Two-electron density-matrix bounds for H₂PNH⁺, (8e, 8o)

The model geometry is planar Cs, with these bond lengths in Å: P–N 1.52; N–H1 1.02; P–H2 1.41; P–H3 1.40. Angles: H2–P–N 129°, H3–P–N 116°, H1–N–P 128°. Dihedral: H2–P–N–H1 0°. H is the Coulomb Hamiltonian of 8 electrons in the 8 natural orbitals of a ¹A′ CASSCF/cc-pVDZ solution, with 8 inner orbitals (7 a′, 1 a″) kept full. This finite model is defined by its integrals in double precision, and its lower bounds say nothing about the continuum.

Orbitals (Cs labels; main atomic weights):
1 (a′): σ(P–H); P 3s 38%, P 3p 19%, H3 1s 19%
2 (a′): σ(N–H1); N 2p 46%, H1 1s 29%
3 (a′): σ(P–H); P 3p 36%, H2 1s 26%, H3 1s 25%
4 (a″): π(P–N); N 2p 52%, P 3p 47%
5 (a″): π*(P–N); P 3p 52%, N 2p 47%
6 (a′): σ*(P–H); P 3s 30%, H2 1s 29%, H3 1s 28%
7 (a′): σ*(N–H1); H1 1s 55%, N 2p 23%
8 (a′): σ*(P–H); P 3p 41%, H3 1s 21%, H2 1s 21%

The determinant Φ with occupations |22220000⟩ lies at −396.5849 hartree. E is H's lowest singlet eigenvalue, in millihartree (mEh) from there, and −E will be called the correlation energy. How closely does each positivity condition bound E, and what does it forbid?

Energy bounds are rounded outwards (lower ones down, upper ones up). The gaps and percentages that follow come from the printed numbers, and are rounded down where marked ≥.

⟨H⟩ is linear in the one- and two-electron density matrices (the moments), so its minimum under conditions that every state obeys is a lower bound, here certified in interval arithmetic. The minimizing moments are called the optimum. With annihilators a, occupations n = a†a and their total N, ⟨B†B⟩ ≥ 0 for any linear combination B of monomials aa (D), a†a† (Q) or a†a (G). For aaa (T1) or a†aa (T2), the three-electron terms cancel in ⟨B†B + BB†⟩ ≥ 0. The moments are spin-invariant, and obey the sum rules ⟨X(N − 8)⟩ = ⟨XS_z⟩ = 0 for X = 1 or a†a. So the 8 electrons form 10 singlet and 18 triplet pairs, as do the 8 holes. The 616 distinct moments fill blocks of these sizes.
operators | A′ | A″
D, Q, spin 0 | 24 | 12
D, Q, spin 1 | 16 | 12
G, spin 0 | 40 | 24
G, spin 1 | 40 | 24
T1, spin 1/2 | 94 | 74
T1, spin 3/2 | 26 | 30
T2, spin 1/2 | 288 | 224
T2, spin 3/2 | 120 | 104

H couples Φ by V = 146 mEh to a function with occupations |22202000⟩ that lies Δ = 545 above it, so those two alone reach about Δ/2 − √(V² + Δ²/4) = −37. Full CI (924 ¹A′ functions) gives a state Ψ with the leading weights |22220000⟩ 0.912, |22202000⟩ 0.053, |12120101⟩ 0.0064, |22020200⟩ 0.0060, |20220020⟩ 0.0047, |21211010⟩ 0.0032 and occupations 1.982, 1.981, 1.972, 1.884, 0.117, 0.030, 0.019, 0.015. Ψ proves E ≤ −92.4093 and is numerically exact, so a lower bound's gap to that is its own slack. Among cheaper upper bounds, CISD (87 functions) gives −87.5, CISDT (299 functions) gives −87.7 and CISDTQ (625 functions) gives −92.333.

In the ladder, Pauli caps each spin orbital at one electron. An eigenvalue is the least value of a condition's mean square over B with coefficients of norm 1, and the last column has those below −10⁻⁵ of the next two conditions, at each optimum.
conditions | E ≥ | gap | gap over −E | seconds | eigenvalues
D | −4678 | 4585.5907 | 4962% | 0.1 | Q −3.0, G −12
D+Pauli | −3372 | 3279.5907 | 3549% | 0.1 | Q −1.0, G −6.0
DQ | −286.1 | 193.6907 | 210% | 0.1 | G −1.1, T1 −0.33
DG | −106.43 | 14.0207 | 15% | 0.2 | Q −0.036, T1 −0.036
DQG | −102.49 | 10.0807 | 11% | 0.2 | T1 −0.0066, T2 −0.011
DQG+T1 | −94.223 | 1.8137 | 2.0% | 0.5 | T2 −0.0023
DQG+T2 | −92.5505 | 0.1412 | 0.15% | 3.5 | –
DQG+T1+T2 | −92.5500 | 0.1407 | 0.15% | 4.2 | –

D alone lets orbital 1 [σ(P–H)] hold 3.97 electrons, and Pauli closes 28% of the D gap.

The D+Pauli optimum violates Q, for example on orbital 2 [σ(N–H1)]. For B = a†₂↑a†₂↓, B†B = (1−n₂↑)(1−n₂↓) = 1 − n₂↑ − n₂↓ + n₂↑n₂↓ has the mean 0.006 in Ψ, but −0.938 in that optimum. In all, Q closes 94% of the D+Pauli gap. Imposing this inequality alone gives E ≥ −3284, or 2.9% of the gain from Q.

The DQ optimum violates G, for example on orbitals 1 [σ(P–H)], 2 [σ(N–H1)], 6 [σ*(P–H)] and 7 [σ*(N–H1)]. Take B₁ = a†₆↑a₇↓ and B₂ = a†₁↑a₂↓.
rounded mean of | Ψ | DQ
B₁†B₁ = (1−n₆↑)n₇↓ = n₇↓ − n₆↑n₇↓ | 0.009 | 0.138
B₂†B₂ = (1−n₁↑)n₂↓ = n₂↓ − n₁↑n₂↓ | 0.008 | −0.019
B₁†B₂ = a†₇↓a₆↑a†₁↑a₂↓ = a†₁↑a†₇↓a₆↑a₂↓ | 0.001 | −0.144
The last column's −0.019 for B₂ is already impossible, and the cross term makes it worse. For B = B₁ + B₂, ⟨B†B⟩ = 0.138 − 0.019 − 2×0.144 = −0.169, against 0.019 in Ψ. In all, G closes 95% of the DQ gap. Imposing this 2×2 block alone gives E ≥ −283.8, or 1.3% of the gain from G. All of G on these 4 orbitals gives E ≥ −262.8, or 13% of that gain.

The DG optimum violates Q, for example on orbitals 3 [σ(P–H)], 4 [π(P–N)] and 5 [π*(P–N)]. Take B₁ = a†₅↑a†₅↓, B₂ = a†₄↑a†₄↓ and B₃ = a†₃↑a†₃↓.
rounded mean of | Ψ | DG
B₁†B₁ = (1−n₅↑)(1−n₅↓) = 1 − n₅↑ − n₅↓ + n₅↑n₅↓ | 0.938 | 0.936
B₂†B₂ = (1−n₄↑)(1−n₄↓) = 1 − n₄↑ − n₄↓ + n₄↑n₄↓ | 0.054 | 0.057
B₃†B₃ = (1−n₃↑)(1−n₃↓) = 1 − n₃↑ − n₃↓ + n₃↑n₃↓ | 0.009 | 0.012
B₁†B₂ = a₅↓a₅↑a†₄↑a†₄↓ = a†₄↑a†₄↓a₅↓a₅↑ | −0.226 | −0.227
B₁†B₃ = a₅↓a₅↑a†₃↑a†₃↓ = a†₃↑a†₃↓a₅↓a₅↑ | −0.003 | −0.018
B₂†B₃ = a₄↓a₄↑a†₃↑a†₃↓ = a†₃↑a†₃↓a₄↓a₄↑ | 0.001 | −0.018
For B = B₁ + 3B₂ + 3B₃, the last column gives ⟨B†B⟩ = 0.936 + 9×0.057 + 9×0.012 − 6×0.227 − 6×0.018 − 18×0.018 = −0.237, against 0.149 in Ψ. In all, Q closes 28% of the DG gap. Imposing this 3×3 block alone gives E ≥ −106.38, or 1.3% of the gain from Q. All of Q on these 3 orbitals gives E ≥ −106.33, or 2.5% of that gain.

The DQG optimum violates T1, for example on orbitals 1 [σ(P–H)], 4 [π(P–N)] and 5 [π*(P–N)]. Take B₁ = a₅↑a₁↓a₁↑ and B₂ = a₅↑a₄↓a₄↑ (braces are anticommutators).
rounded mean of | Ψ | DQG
{B₁†, B₁} = n₁↑n₁↓n₅↑ + (1−n₁↑)(1−n₁↓)(1−n₅↑) = 1 − n₁↑ − n₁↓ − n₅↑ + n₁↑n₁↓ + n₁↑n₅↑ + n₁↓n₅↑ | 0.0588 | 0.0568
{B₂†, B₂} = n₄↑n₄↓n₅↑ + (1−n₄↑)(1−n₄↓)(1−n₅↑) | 0.0006 | −0.0007
{B₁†, B₂} = [n₅↑ + (1−n₅↑)]a†₁↑a†₁↓a₄↓a₄↑ = a†₁↑a†₁↓a₄↓a₄↑ | 0.0048 | 0.0135
The last column's −0.0007 for B₂ is already impossible, and the cross term makes it worse. For B = B₁ − 3B₂, ⟨B†B + BB†⟩ = 0.0568 − 9×0.0007 − 6×0.0135 = −0.0305, against 0.0354 in Ψ. In all, T1 closes 82% of the DQG gap. Imposing this 2×2 block alone gives E ≥ −102.20, or 3.5% of the gain from T1. All of T1 on these 3 orbitals gives E ≥ −101.98, or 6.2% of that gain.

The DQG optimum violates T2, for example on orbitals 1 [σ(P–H)], 4 [π(P–N)] and 5 [π*(P–N)]. Take B₁ = a†₅↓a₄↑a₁↑ and B₂ = a†₁↓a₅↑a₄↑.
rounded mean of | Ψ | DQG
{B₁†, B₁} = n₁↑n₄↑(1−n₅↓) + (1−n₁↑)(1−n₄↑)n₅↓ = n₅↓ + n₁↑n₄↑ − n₁↑n₅↓ − n₄↑n₅↓ | 0.9324 | 0.9310
{B₂†, B₂} = (1−n₁↓)n₄↑n₅↑ + n₁↓(1−n₄↑)(1−n₅↑) | 0.0009 | 0.0015
{B₁†, B₂} = [n₄↑ + (1−n₄↑)]a†₁↑a†₁↓a₅↓a₅↑ = a†₁↑a†₁↓a₅↓a₅↑ | −0.0185 | −0.0553
In the last column the cross term's size exceeds the Cauchy–Schwarz limit √(0.9310×0.0015) = 0.0374. For B = B₁ + 12B₂, ⟨B†B + BB†⟩ = 0.9310 + 144×0.0015 − 24×0.0553 = −0.1802, against 0.6180 in Ψ. In all, T2 closes 99% of the DQG gap. Imposing this 2×2 block alone gives E ≥ −102.39, or 1.0% of the gain from T2. All of T2 on these 3 orbitals gives E ≥ −102.38, or 1.1% of that gain.

T2 closes 92% of the DQG+T1 gap. Its eigenvalue −0.0023 at that optimum belongs to B = 0.37 n₇↑a₂↑ + 0.30 n₇↓a₂↑ + 0.24 n₃↓a₃↑ − 0.22 n₆↓a₃↑ − 0.20 n₈↑a₃↑ + …

The optima's moments, here and above, are uncertified. In this selection, n with no arrow counts both spins, and S is an orbital's spin.
rounded mean of | Ψ | DQG+T1+T2 | DQG+T1 | DQG | DQ
n₁ | 1.982 | 1.982 | 1.982 | 1.976 | 1.763
n₂ | 1.981 | 1.981 | 1.980 | 1.978 | 1.436
n₃ | 1.972 | 1.972 | 1.969 | 1.971 | 1.664
n₄ | 1.884 | 1.884 | 1.884 | 1.877 | 1.600
n₅ | 0.117 | 0.117 | 0.119 | 0.125 | 0.400
n₆ | 0.030 | 0.030 | 0.032 | 0.032 | 0.290
n₇ | 0.019 | 0.019 | 0.019 | 0.022 | 0.595
n₈ | 0.015 | 0.015 | 0.015 | 0.019 | 0.252
a†₅↑a†₅↓a₄↓a₄↑ | −0.226 | −0.226 | −0.225 | −0.226 | −0.425
a†₆↑a†₆↓a₃↓a₃↑ | −0.079 | −0.080 | −0.083 | −0.087 | −0.094
a†₇↑a†₇↓a₂↓a₂↑ | −0.072 | −0.072 | −0.072 | −0.074 | −0.040
S₆·S₈ | −0.006 | −0.006 | −0.005 | −0.005 | 0.023
S₁·S₃ | −0.005 | −0.005 | −0.005 | −0.003 | 0.030

So −92.5500 ≤ E ≤ −92.4093. CISD provably holds at least 87.5/102.49 ≥ 85.3% of the correlation energy by DQG, and 87.5/92.5500 ≥ 94.5% by DQG+T1+T2.